# A lower bound from local energies: 5 electrons in 5 orbitals of H₃C···H···CN with H1 1.09 Å from C2 and 2.35 Å from C6

The reacting complex H₃C···H···CN, with H1 1.09 Å from C2 and 2.35 Å from C6, in a straight line. Bond lengths in Å: C6–N 1.14. We keep 5 electrons in 5 atom-centred combinations of ROHF/cc-pVDZ orbitals of the doublet, and freeze the other 18. They are 1 = s(H1), 2 = sp(C2→H1), 3 = p(C6), 4 = p(N), 5 = sp(C6). Only the Coulomb integrals (pp|qq) and the larger exchange integrals (pq|pq) are kept, and the mean field of the others is included in h. Off-diagonal elements of h that are smaller than 30 millihartree are dropped.

H = Σ h_pq E_pq + ½ Σ (pq|rs) (E_pq E_rs − δ_qr E_ps), where E_pq = a†_p↑ a_q↑ + a†_p↓ a_q↓. It is defined by these rounded integrals, in units of 10 millihartree, with h_pq = h_qp and (pq|rs) = (qp|rs) = (rs|pq). Any others are zero.
h11 = −153, h22 = −142, h33 = −172, h44 = −154, h55 = −199, h12 = −40, h15 = −8, h34 = −20
(11|11) = 82, (11|22) = 50, (11|33) = 23, (11|44) = 16, (11|55) = 28, (22|22) = 78, (22|33) = 16, (22|44) = 12, (22|55) = 19, (33|33) = 63, (33|44) = 39, (33|55) = 56, (44|44) = 75, (44|55) = 35, (55|55) = 66
(35|35) = 6

Proved bounds are rounded outwards, and the gaps between them come from the printed numbers. Means, estimates and other approximate numbers below are rounded one at a time, so a list of them can miss its exact total in the last digit, and one that shows as zero may just be small. The bounds and gains that are used to compare choices come from unrounded coefficients, so a proof with rounded ones can differ from them. Choices that are combined are tuned again together, so their gains do not simply add.

The aim is to bound the lowest energy E with three up and two down electrons from below, using only a guess at the sizes of the ground state's amplitudes.

## A trial state

For an upper bound use a Gutzwiller state ψ. Start from the determinant with these molecular orbitals, given as unnormalized combinations of orbitals 1 to 5:
two electrons in each of (16, 20, 0, 0, 5) and (0, 0, 9, 10, 0)
one up electron in (−1, −2, 0, 0, 10)
Expand it in occupations of the original orbitals, and multiply each term by g_p for every doubly occupied p, with g = (0.95, 0.7, 0.7, 0.7, 0.55).
Let z1 be the number of electrons in orbital 1 minus one, m1 its up electrons minus its down electrons, and so on. Summing exactly over the determinants of ψ gives, after rounding,
⟨z⟩ ≈ (−0.07, 0.06, −0.07, 0.07, 0.01)
⟨z²⟩ ≈ (0.41, 0.40, 0.33, 0.33, 0.02)
The off-diagonal elements of h contribute −116.89 to its energy and the rest of H −507.76, both rounded up, so E ≤ −624.65.

## One square for each pair of determinants

Choose any positive number u_I for each determinant I. If H connects I and J by the element t, take the vector v = u_J |I⟩ ± u_I |J⟩, with the sign of t. The nonnegative operator |t| v v†/(u_I u_J) has that same element, and has |t| u_J/u_I and |t| u_I/u_J on its diagonal. Subtracting one of these for every such pair leaves a diagonal operator, with the values
e_I = H_II − Σ_J |H_IJ| u_J/u_I, summed over J ≠ I.
So E is at least the lowest of these local energies, which is Barta's inequality. The off-diagonal elements of H are the h_pq, for an electron that moves between p and q, and the exchange integrals (pq|pq), for two opposite spins that change places or a pair that moves. Measure the local energies from −539, the lowest H_II, and write a determinant by what each orbital holds.

Taking every u = 1 gives Gershgorin's bound.

The lowest local energies are those of these determinants, and of any with the same sum:
|↑↓0↑2⟩: 0 − 2·40 − 20 − 8 − 6 = −114
|↓↑↑↓↑⟩: 7 − 2·40 − 2·20 − 2·8 = −129
|↓↑↓↑↑⟩: 13 − 2·40 − 2·20 − 2·8 − 6 = −129
So E ≥ −539 − 129 = −668. The mean local energy, weighted by u², is about −21.08.
That mean is the energy of u itself when the signs are ignored, so no choice of u can give a bound above it.

## Improving the guess

Raising u for a determinant raises its own local energy and lowers its neighbours'. So u should grow where the local energy is lowest. Take u to be a product of factors g^f, like a Jastrow factor, where each f is a simple function of the occupations. These are the families to try:
- each orbital's charge: z1, z2, z3, z4, z5
- Gutzwiller factors: z1², z2², z3², z4², z5²
- each orbital's spin: m1, m2, m3, m4, m5
- spins across the strong hops: m1 m2, m3 m4
- charges across the strong hops: z1 z2, z3 z4
- both ends of a strong hop charged: z1² z2², z3² z4²
- other pairs of charges: z1 z3, z1 z5, z2 z5, z3 z5, z4 z5
- other coupled spins: m1 m5, m3 m5
A family is promising if it accounts for much of the variation in the local energy. So each round shows the share of its variance, weighted by u², that a least-squares fit gains from the family. But the bound depends only on the lowest local energies, so a family helps only if it tells those determinants from their neighbours. The last column is the lowest local energy with that family added, when all the g are tuned to make it highest (computed, not proved). We take the best by that column, for up to four rounds. After each choice we tune the g with a preference for values near 1, round them, and then adjust them in steps of 0.01 to raise the bound. That preference, as well as the rounding, can leave the bound below the value in the table.

## Round 1

| family | share of the variance | lowest local energy |
| --- | --- | --- |
| each orbital's charge | 11% | −129.0 |
| Gutzwiller factors | 19% | −106.7 |
| each orbital's spin | 1% | −120.3 |
| spins across the strong hops | 22% | −110.8 |
| charges across the strong hops | 38% | −112.0 |
| both ends of a strong hop charged | 3% | −112.0 |
| other pairs of charges | 22% | −116.7 |
| other coupled spins | 0% | −121.1 |

Take Gutzwiller factors. Tuning, rounding and adjusting the g gives
u = 0.92^(z1²) · 0.96^(z2²) · 1.21^(z3²) · 0.58^(z4²) · 0.98^(z5²)

The lowest local energies are those of these determinants, and of any with the same sum, where the ratios are shown rounded:
|020↑2⟩: 17 − 80·1.1322 − 16·1.1091 − 20·0.4793 − 6·1.0000 ≈ −106.91
|↓↑02↑⟩: 35 − 80·0.8832 − 40·1.4249 − 16·0.9016 ≈ −107.08
|02↑02⟩: 43 − 80·1.1322 − 20·2.0862 − 16·1.1091 ≈ −107.05
So E ≥ −539 − 107.08 = −646.08. The mean local energy, weighted by u², is about −25.11.

## Round 2

| family | share of the variance | lowest local energy |
| --- | --- | --- |
| each orbital's charge | 12% | −97.3 |
| each orbital's spin | 2% | −101.1 |
| spins across the strong hops | 16% | −99.3 |
| charges across the strong hops | 61% | −97.8 |
| both ends of a strong hop charged | 10% | −97.0 |
| other pairs of charges | 31% | −96.5 |
| other coupled spins | 0% | −102.8 |

Take other pairs of charges. Tuning, rounding and adjusting the g gives
u = 0.87^(z2²) · 1.05^(z3²) · 0.68^(z4²) · 0.54^(z5²) · 0.98^(z1 z3) · 1.6^(z1 z5) · 1.92^(z2 z5) · 0.68^(z3 z5) · 0.9^(z4 z5)

The lowest local energies are those of these determinants, and of any with the same sum, where the ratios are shown rounded:
|02↑↓↑⟩: 26 − 80·1.1494 − 20·0.7286 − 20·0.6997 − 8·0.2813 ≈ −96.77
|02↓↑↑⟩: 32 − 80·1.1494 − 20·0.7286 − 20·0.6997 − 6·1.0000 − 8·0.2813 ≈ −96.77
|↑0022⟩: 49 − 40·1.352 − 40·1.058 − 6·4.551 − 8·2.741 ≈ −96.63
So E ≥ −539 − 96.77 = −635.77. The mean local energy, weighted by u², is about −27.33.

## Round 3

| family | share of the variance | lowest local energy |
| --- | --- | --- |
| each orbital's charge | 7% | −90.4 |
| each orbital's spin | 3% | −94.5 |
| spins across the strong hops | 21% | −94.8 |
| charges across the strong hops | 36% | −95.7 |
| both ends of a strong hop charged | 11% | −95.5 |
| other coupled spins | 0% | −95.4 |

Take each orbital's charge. Tuning, rounding and adjusting the g gives
u = 1.01^(z1²) · 0.81^(z2²) · 0.97^(z3²) · 0.7^(z4²) · 0.47^(z5²) · 0.98^(z1 z3) · 1.8^(z1 z5) · 2.02^(z2 z5) · 0.68^(z3 z5) · 0.87^(z4 z5) · 0.83^(z1) · 0.92^(z2) · 0.97^(z3) · 1.06^(z4) · 1.28^(z5)

The lowest local energies are those of these determinants, and of any with the same sum, where the ratios are shown rounded:
|↓↑↑↓↑⟩: 7 − 40·0.907 − 40·0.738 − 20·0.742 − 20·0.621 − 8·0.407 − 8·0.171 ≈ −90.68
|↓↑↓↑↑⟩: 13 − 40·0.907 − 40·0.738 − 20·0.742 − 20·0.621 − 6·1.000 − 8·0.407 − 8·0.171 ≈ −90.68
|02↑↓↑⟩: 26 − 80·1.1028 − 20·0.7272 − 20·0.6340 − 8·0.1494 ≈ −90.64
So E ≥ −539 − 90.69 = −629.69. The mean local energy, weighted by u², is about −30.13.

## Round 4

| family | share of the variance | lowest local energy |
| --- | --- | --- |
| each orbital's spin | 3% | −87.9 |
| spins across the strong hops | 21% | −88.8 |
| charges across the strong hops | 38% | −89.7 |
| both ends of a strong hop charged | 10% | −89.5 |
| other coupled spins | 0% | −89.2 |

Take each orbital's spin. Tuning, rounding and adjusting the g gives
u = 0.95^(z1²) · 0.88^(z2²) · 0.97^(z3²) · 0.71^(z4²) · 0.77^(z5²) · 0.97^(z1 z3) · 1.72^(z1 z5) · 1.84^(z2 z5) · 0.54^(z3 z5) · 0.77^(z4 z5) · 0.81^(z1) · 0.89^(z2) · 0.97^(z3) · 1.06^(z4) · 1.38^(z5) · 0.9^(m1) · 0.93^(m2) · 0.9^(m3) · 0.84^(m4) · 1.58^(m5)

The lowest local energies are those of these determinants, and of any with the same sum, where the ratios are shown rounded:
|↑↓↑↑↓⟩: 13 − 40·0.9492 − 40·0.7862 − 6·3.0820 − 8·1.2720 − 8·0.4382 ≈ −88.59
|↑↓↑02⟩: 29 − 40·1.0154 − 20·1.9869 − 40·0.7349 − 8·0.9789 ≈ −88.58
|0202↑⟩: 57 − 40·1.1597 − 40·1.0861 − 20·1.4677 − 20·1.2785 − 8·0.1065 ≈ −88.61
So E ≥ −539 − 88.61 = −627.61. The mean local energy, weighted by u², is about −26.83.

## Where the slack is

The bound is about 2.96 below the upper bound. In ψ the squares account for 1.78 of that, and local energies above the lowest for 1.17. Rounding accounts for the remaining 0.01. A perfect u would give about −625.27 (computed, not proved), which is the lowest energy if every off-diagonal element of H is made negative. That is E itself, to these digits, so the fermions' signs cost nothing here.

## Result

So −627.61 ≤ E ≤ −624.65 is proved for this Hamiltonian. The window is 2.96 wide (about 30 millihartree). Diagonalizing in floating point gives E ≈ −625.27, which isn't part of the proof.

# The same method for 5 electrons in 5 orbitals of H₃C···H···CN with H1 1.12 Å from C2 and 1.76 Å from C6

The reacting complex H₃C···H···CN, with H1 1.12 Å from C2 and 1.76 Å from C6, in a straight line. Bond lengths in Å: C6–N 1.14. We keep 5 electrons in 5 atom-centred combinations of ROHF/cc-pVDZ orbitals of the doublet, and freeze the other 18. They are 1 = s(H1), 2 = sp(C2→H1), 3 = p(C6), 4 = p(N), 5 = sp(C6). Only the Coulomb integrals (pp|qq) and the larger exchange integrals (pq|pq) are kept, and the mean field of the others is included in h.

H = Σ h_pq E_pq + ½ Σ (pq|rs) (E_pq E_rs − δ_qr E_ps), where E_pq = a†_p↑ a_q↑ + a†_p↓ a_q↓. It is defined by these rounded integrals, in units of 10 millihartree, with h_pq = h_qp and (pq|rs) = (qp|rs) = (rs|pq). Any others are zero.
h11 = −172, h22 = −150, h33 = −183, h44 = −159, h55 = −213, h12 = −41, h15 = −19, h25 = 4, h34 = −20
(11|11) = 86, (11|22) = 50, (11|33) = 29, (11|44) = 19, (11|55) = 37, (22|22) = 77, (22|33) = 20, (22|44) = 14, (22|55) = 23, (33|33) = 63, (33|44) = 39, (33|55) = 57, (44|44) = 75, (44|55) = 35, (55|55) = 68
(35|35) = 7

The aim is to bound the lowest energy E with three up and two down electrons from below, using only a guess at the sizes of the ground state's amplitudes.

## A trial state

For an upper bound use a Gutzwiller state ψ. Start from the determinant with these molecular orbitals, given as unnormalized combinations of orbitals 1 to 5:
two electrons in each of (17, 20, 0, 0, 13) and (0, 0, 9, 10, 0)
one up electron in (−3, −10, 0, 0, 20)
Expand it in occupations of the original orbitals, and multiply each term by g_p for every doubly occupied p, with g = (1, 0.7, 0.7, 0.7, 0.55).
Summing exactly over the determinants of ψ gives, after rounding,
⟨z⟩ ≈ (−0.09, 0.03, −0.07, 0.07, 0.06)
⟨z²⟩ ≈ (0.43, 0.40, 0.33, 0.33, 0.10)
The off-diagonal elements of h contribute −124.723 to its energy and the rest of H −534.348, both rounded up, so E ≤ −659.07.

## One square for each pair of determinants

The off-diagonal elements of H are the h_pq, for an electron that moves between p and q, and the exchange integrals (pq|pq), for two opposite spins that change places or a pair that moves. Measure the local energies from −566, the lowest H_II, and write a determinant by what each orbital holds.

Taking every u = 1 gives Gershgorin's bound.

The lowest local energies are those of these determinants, and of any with the same sum:
|↑↓0↑2⟩: 0 − 2·41 − 20 − 19 − 7 − 4 = −132
|↓↑↑↓↑⟩: 5 − 2·41 − 2·20 − 2·19 = −155
|↓↑↓↑↑⟩: 12 − 2·41 − 2·20 − 2·19 − 7 = −155
So E ≥ −566 − 155 = −721. The mean local energy, weighted by u², is about −44.32.

## Improving the guess

Take u to be a product of factors g^f, like a Jastrow factor, where each f is a simple function of the occupations. These are the families to try:
- each orbital's charge: z1, z2, z3, z4, z5
- Gutzwiller factors: z1², z2², z3², z4², z5²
- each orbital's spin: m1, m2, m3, m4, m5
- spins across the strong hops: m1 m2, m1 m5, m3 m4
- charges across the strong hops: z1 z2, z1 z5, z3 z4
- both ends of a strong hop charged: z1² z2², z1² z5², z3² z4²
- other pairs of charges: z1 z3, z2 z3, z2 z5, z3 z5, z4 z5
- other coupled spins: m2 m5, m3 m5
The last column is the lowest local energy with that family added, when all the g are tuned to make it highest (computed, not proved).

## Round 1

| family | share of the variance | lowest local energy |
| --- | --- | --- |
| each orbital's charge | 12% | −155.0 |
| Gutzwiller factors | 20% | −132.4 |
| each orbital's spin | 2% | −140.8 |
| spins across the strong hops | 26% | −133.7 |
| charges across the strong hops | 34% | −134.2 |
| both ends of a strong hop charged | 5% | −134.7 |
| other pairs of charges | 37% | −155.0 |
| other coupled spins | 0% | −139.8 |

Take Gutzwiller factors. Tuning, rounding and adjusting the g gives
u = 0.94^(z1²) · 0.97^(z2²) · 1.21^(z3²) · 0.58^(z4²) · 0.97^(z5²)

The lowest local energies are those of these determinants, and of any with the same sum, where the ratios are shown rounded:
|↓↑↑↓↑⟩: 5 − 120·0.9118 − 40·0.7018 ≈ −132.49
|↓↑↓↑↑⟩: 12 − 120·0.9118 − 40·0.7018 − 7·1.0000 ≈ −132.49
|↓↑02↑⟩: 34 − 120·0.9118 − 40·1.4249 ≈ −132.41
So E ≥ −566 − 132.49 = −698.49. The mean local energy, weighted by u², is about −48.28.

## Round 2

| family | share of the variance | lowest local energy |
| --- | --- | --- |
| each orbital's charge | 14% | −121.2 |
| each orbital's spin | 3% | −125.7 |
| spins across the strong hops | 20% | −117.6 |
| charges across the strong hops | 56% | −116.9 |
| both ends of a strong hop charged | 9% | −118.9 |
| other pairs of charges | 57% | −113.6 |
| other coupled spins | 0% | −122.6 |

Take other pairs of charges. Tuning, rounding and adjusting the g gives
u = 0.95^(z1²) · 0.87^(z2²) · 1.5^(z3²) · 0.47^(z4²) · 0.64^(z5²) · 1.83^(z1 z3) · 1.89^(z2 z3) · 1.31^(z2 z5) · 1.41^(z3 z5) · 0.87^(z4 z5)

The lowest local energies are those of these determinants, and of any with the same sum, where the ratios are shown rounded:
|02↑↓↑⟩: 26 − 82·1.2099 − 20·0.7281 − 20·0.6826 − 19·0.5143 − 4·0.7356 ≈ −114.14
|02↑02⟩: 41 − 82·0.9236 − 38·1.0923 − 20·1.9067 ≈ −114.38
|0202↑⟩: 59 − 82·1.2496 − 40·1.4649 − 19·0.4554 − 4·0.8579 ≈ −114.15
So E ≥ −566 − 114.38 = −680.38. The mean local energy, weighted by u², is about −62.33.

## Round 3

| family | share of the variance | lowest local energy |
| --- | --- | --- |
| each orbital's charge | 16% | −106.2 |
| each orbital's spin | 5% | −108.5 |
| spins across the strong hops | 35% | −106.1 |
| charges across the strong hops | 0% | −113.6 |
| both ends of a strong hop charged | 0% | −113.6 |
| other coupled spins | 2% | −109.1 |

Take spins across the strong hops. Tuning, rounding and adjusting the g gives
u = 1.39^(z1²) · 1.27^(z2²) · 1.53^(z3²) · 0.52^(z4²) · 0.74^(z5²) · 1.68^(z1 z3) · 1.73^(z2 z3) · 1.19^(z2 z5) · 1.29^(z3 z5) · 0.88^(z4 z5) · 0.5^(m1 m2) · 0.91^(m1 m5) · 0.89^(m3 m4)

The lowest local energies are those of these determinants, and of any with the same sum, where the ratios are shown rounded:
|↑↓0↑2⟩: 0 − 41·1.02000 − 41·0.76380 − 19·0.72116 − 20·0.49822 − 7·1.00000 − 4·0.70314 ≈ −106.61
|↓↑↑↓↑⟩: 5 − 82·0.8032 − 40·0.7081 − 38·0.4680 ≈ −106.97
|0↑202⟩: 55 − 40·1.6185 − 19·2.4487 − 41·0.7456 − 19·0.6122 − 4·2.0254 ≈ −106.57
So E ≥ −566 − 106.98 = −672.98. The mean local energy, weighted by u², is about −74.42.

## Round 4

| family | share of the variance | lowest local energy |
| --- | --- | --- |
| each orbital's charge | 21% | −99.2 |
| each orbital's spin | 3% | −105.6 |
| charges across the strong hops | 0% | −106.1 |
| both ends of a strong hop charged | 0% | −106.1 |
| other coupled spins | 3% | −105.5 |

Take each orbital's charge. Tuning, rounding and adjusting the g gives
u = 1.35^(z1²) · 1.29^(z2²) · 1.22^(z3²) · 0.63^(z4²) · 0.61^(z5²) · 1.61^(z1 z3) · 1.66^(z2 z3) · 1.19^(z2 z5) · 1.1^(z3 z5) · 0.75^(z4 z5) · 0.48^(m1 m2) · 0.92^(m1 m5) · 0.87^(m3 m4) · 0.89^(z1) · 0.96^(z2) · 0.89^(z3) · 0.97^(z4) · 1.34^(z5)

The lowest local energies are those of these determinants, and of any with the same sum, where the ratios are shown rounded:
|↓↑↑↓↑⟩: 5 − 41·0.8295 − 41·0.7130 − 20·0.7288 − 20·0.6135 − 19·0.5475 − 19·0.2415 ≈ −100.08
|↓↑20↑⟩: 43 − 40·1.6299 − 41·0.8553 − 41·0.6915 − 19·0.4988 − 19·0.2651 ≈ −100.13
|↑0202⟩: 79 − 40·1.8448 − 41·1.3850 − 19·1.9201 − 4·2.3503 − 4·0.6398 ≈ −100.02
So E ≥ −566 − 100.13 = −666.13. The mean local energy, weighted by u², is about −80.08.

## Where the slack is

The bound is about 7.06 below the upper bound. In ψ the squares account for 5.27 of that, and local energies above the lowest for 1.79. A perfect u would give about −663.07 (computed, not proved), which is the lowest energy if every off-diagonal element of H is made negative. The rest of the way to E is the price of ignoring the signs, which can't all be favourable around every loop of moves.

## Result

So −666.13 ≤ E ≤ −659.07 is proved for this Hamiltonian. The window is 7.06 wide (about 71 millihartree). Diagonalizing in floating point gives E ≈ −659.75, which isn't part of the proof.

# The same method for 5 electrons in 5 orbitals of H₃C···H···CN with H1 1.78 Å from C2 and 1.10 Å from C6

The reacting complex H₃C···H···CN, with H1 1.78 Å from C2 and 1.10 Å from C6, in a straight line. Bond lengths in Å: C6–N 1.14. We keep 5 electrons in 5 atom-centred combinations of ROHF/cc-pVDZ orbitals of the doublet, and freeze the other 18. They are 1 = s(H1), 2 = sp(C6→H1), 3 = p(C6), 4 = p(N), 5 = sp(C2). Only the Coulomb integrals (pp|qq) and the larger exchange integrals (pq|pq) are kept, and the mean field of the others is included in h.

H = Σ h_pq E_pq + ½ Σ (pq|rs) (E_pq E_rs − δ_qr E_ps), where E_pq = a†_p↑ a_q↑ + a†_p↓ a_q↓. It is defined by these rounded integrals, in units of 10 millihartree, with h_pq = h_qp and (pq|rs) = (qp|rs) = (rs|pq). Any others are zero.
h11 = −185, h22 = −229, h33 = −199, h44 = −160, h55 = −135, h12 = −45, h15 = −20, h25 = 7, h34 = −20
(11|11) = 86, (11|22) = 53, (11|33) = 39, (11|44) = 23, (11|55) = 36, (22|22) = 84, (22|33) = 63, (22|44) = 33, (22|55) = 23, (33|33) = 63, (33|44) = 39, (33|55) = 20, (44|44) = 75, (44|55) = 14, (55|55) = 62
(23|23) = 8

The aim is to bound the lowest energy E with three up and two down electrons from below, using only a guess at the sizes of the ground state's amplitudes.

## A trial state

For an upper bound use a Gutzwiller state ψ. Start from the determinant with these molecular orbitals, given as unnormalized combinations of orbitals 1 to 5:
two electrons in each of (7, 10, 0, 0, 2) and (0, 0, 9, 10, 0)
one up electron in (1, −3, 0, 0, 10)
Expand it in occupations of the original orbitals, and multiply each term by g_p for every doubly occupied p, with g = (1, 0.7, 0.7, 0.7, 0.6).
Summing exactly over the determinants of ψ gives, after rounding,
⟨z⟩ ≈ (−0.15, 0.19, −0.07, 0.07, −0.04)
⟨z²⟩ ≈ (0.44, 0.43, 0.33, 0.33, 0.06)
The off-diagonal elements of h contribute −132.449 to its energy and the rest of H −548.268, both rounded up, so E ≤ −680.71.

## One square for each pair of determinants

The off-diagonal elements of H are the h_pq, for an electron that moves between p and q, and the exchange integrals (pq|pq), for two opposite spins that change places or a pair that moves. Measure the local energies from −573, the lowest H_II, and write a determinant by what each orbital holds.

Taking every u = 1 gives Gershgorin's bound.

The lowest local energies are those of these determinants, and of any with the same sum:
|↓↑↑↓↑⟩: 0 − 2·45 − 4·20 = −170
|↓↑↓↑↑⟩: 8 − 2·45 − 4·20 − 8 = −170
|02↑↓↑⟩: 8 − 2·45 − 3·20 − 7 = −149
So E ≥ −573 − 170 = −743. The mean local energy, weighted by u², is about −60.84.

## Improving the guess

Take u to be a product of factors g^f, like a Jastrow factor, where each f is a simple function of the occupations. These are the families to try:
- each orbital's charge: z1, z2, z3, z4, z5
- Gutzwiller factors: z1², z2², z3², z4², z5²
- each orbital's spin: m1, m2, m3, m4, m5
- spins across the strong hops: m1 m2, m1 m5, m3 m4
- charges across the strong hops: z1 z2, z1 z5, z3 z4
- both ends of a strong hop charged: z1² z2², z1² z5², z3² z4²
- other pairs of charges: z1 z3, z1 z4, z2 z3, z2 z4, z2 z5
- other coupled spins: m2 m3, m2 m5
The last column is the lowest local energy with that family added, when all the g are tuned to make it highest (computed, not proved).

## Round 1

| family | share of the variance | lowest local energy |
| --- | --- | --- |
| each orbital's charge | 10% | −170.0 |
| Gutzwiller factors | 25% | −146.2 |
| each orbital's spin | 5% | −151.8 |
| spins across the strong hops | 33% | −148.4 |
| charges across the strong hops | 27% | −156.5 |
| both ends of a strong hop charged | 7% | −154.9 |
| other pairs of charges | 48% | −170.0 |
| other coupled spins | 1% | −157.2 |

Take Gutzwiller factors. Tuning, rounding and adjusting the g gives
u = 1.2^(z1²) · 0.83^(z2²) · 1.21^(z3²) · 0.57^(z4²) · 0.6^(z5²)

The lowest local energies are those of these determinants, and of any with the same sum, where the ratios are shown rounded:
|020↑2⟩: 17 − 90·1.004 − 40·1.389 − 20·0.471 − 8·1.000 ≈ −146.34
|0202↑⟩: 25 − 90·1.0040 − 40·1.4499 − 20·0.5000 − 8·1.0000 − 7·0.7229 ≈ −146.42
|02↑02⟩: 42 − 90·1.0040 − 40·1.3889 − 20·2.1228 ≈ −146.37
So E ≥ −573 − 146.42 = −719.42. The mean local energy, weighted by u², is about −64.38.

## Round 2

| family | share of the variance | lowest local energy |
| --- | --- | --- |
| each orbital's charge | 11% | −135.6 |
| each orbital's spin | 4% | −139.8 |
| spins across the strong hops | 26% | −134.6 |
| charges across the strong hops | 32% | −136.0 |
| both ends of a strong hop charged | 4% | −139.2 |
| other pairs of charges | 33% | −131.0 |
| other coupled spins | 2% | −140.7 |

Take other pairs of charges. Tuning, rounding and adjusting the g gives
u = 1.16^(z1²) · 0.79^(z2²) · 1.02^(z3²) · 0.69^(z4²) · 0.46^(z5²) · 1.58^(z1 z3) · 1.7^(z1 z4) · 1.23^(z2 z3) · 1.45^(z2 z4) · 0.95^(z2 z5)

The lowest local energies are those of these determinants, and of any with the same sum, where the ratios are shown rounded:
|↓↑↑↓↑⟩: 0 − 90·0.9164 − 40·0.7038 − 40·0.5336 ≈ −131.97
|↓↑↓↑↑⟩: 8 − 90·0.9164 − 40·0.7038 − 40·0.5336 − 8·1.0000 ≈ −131.97
|↑2020⟩: 53 − 45·1.273 − 40·1.205 − 20·2.227 − 14·2.218 − 8·0.429 ≈ −131.51
So E ≥ −573 − 131.98 = −704.98. The mean local energy, weighted by u², is about −78.86.

## Round 3

| family | share of the variance | lowest local energy |
| --- | --- | --- |
| each orbital's charge | 16% | −121.2 |
| each orbital's spin | 7% | −125.7 |
| spins across the strong hops | 48% | −124.4 |
| charges across the strong hops | 0% | −131.0 |
| both ends of a strong hop charged | 1% | −131.0 |
| other coupled spins | 6% | −127.4 |

Take each orbital's charge. Tuning, rounding and adjusting the g gives
u = 1.1^(z1²) · 0.73^(z2²) · 1.06^(z3²) · 0.67^(z4²) · 0.44^(z5²) · 1.65^(z1 z3) · 1.81^(z1 z4) · 1.11^(z2 z3) · 1.29^(z2 z4) · 0.86^(z2 z5) · 0.86^(z1) · 1.08^(z2) · 1.08^(z4)

The lowest local energies are those of these determinants, and of any with the same sum, where the ratios are shown rounded:
|↓↑↑↓↑⟩: 0 − 45·1.00842 − 45·0.63943 − 20·0.76702 − 20·0.65759 − 20·0.56279 − 20·0.41624 ≈ −122.23
|↓↑↓↑↑⟩: 8 − 45·1.00842 − 45·0.63943 − 20·0.76702 − 20·0.65759 − 20·0.56279 − 20·0.41624 − 8·1.00000 ≈ −122.23
|0202↑⟩: 25 − 90·0.9360 − 40·1.2306 − 20·0.4388 − 7·0.4802 − 8·0.1892 ≈ −122.12
So E ≥ −573 − 122.23 = −695.23. The mean local energy, weighted by u², is about −80.84.

## Round 4

| family | share of the variance | lowest local energy |
| --- | --- | --- |
| each orbital's spin | 7% | −115.7 |
| spins across the strong hops | 51% | −114.7 |
| charges across the strong hops | 0% | −121.2 |
| both ends of a strong hop charged | 1% | −121.2 |
| other coupled spins | 6% | −117.7 |

Take spins across the strong hops. Tuning, rounding and adjusting the g gives
u = 1.34^(z1²) · 1.24^(z2²) · 0.96^(z3²) · 0.91^(z4²) · 0.57^(z5²) · 1.52^(z1 z3) · 1.64^(z1 z4) · 1.56^(z2 z3) · 1.8^(z2 z4) · 1.13^(z2 z5) · 0.9^(z1) · 1.14^(z2) · 0.94^(z3) · 1.06^(z5) · 0.5^(m1 m2) · 0.93^(m1 m5) · 0.81^(m3 m4)

The lowest local energies are those of these determinants, and of any with the same sum, where the ratios are shown rounded:
|↑↓↓↑↑⟩: 0 − 45·1.13156 − 45·0.70526 − 20·0.75278 − 20·0.66516 − 7·0.36166 − 7·0.31268 ≈ −115.74
|02↑↓↑⟩: 8 − 45·1.0218 − 45·0.8837 − 20·0.8050 − 20·0.6220 − 20·0.3196 − 7·0.4274 ≈ −115.67
|0↑↑↓2⟩: 18 − 20·2.3906 − 45·0.6465 − 7·2.3396 − 20·0.7177 − 20·0.6977 − 20·0.5976 ≈ −115.54
So E ≥ −573 − 115.74 = −688.74. The mean local energy, weighted by u², is about −96.88.

## Where the slack is

The bound is about 8.03 below the upper bound. In ψ the squares account for 4.96 of that, and local energies above the lowest for 3.07. A perfect u would give about −685.23 (computed, not proved), which is the lowest energy if every off-diagonal element of H is made negative. The rest of the way to E is the price of ignoring the signs, which can't all be favourable around every loop of moves.

## Result

So −688.74 ≤ E ≤ −680.71 is proved for this Hamiltonian. The window is 8.03 wide (about 80 millihartree). Diagonalizing in floating point gives E ≈ −681.13, which isn't part of the proof.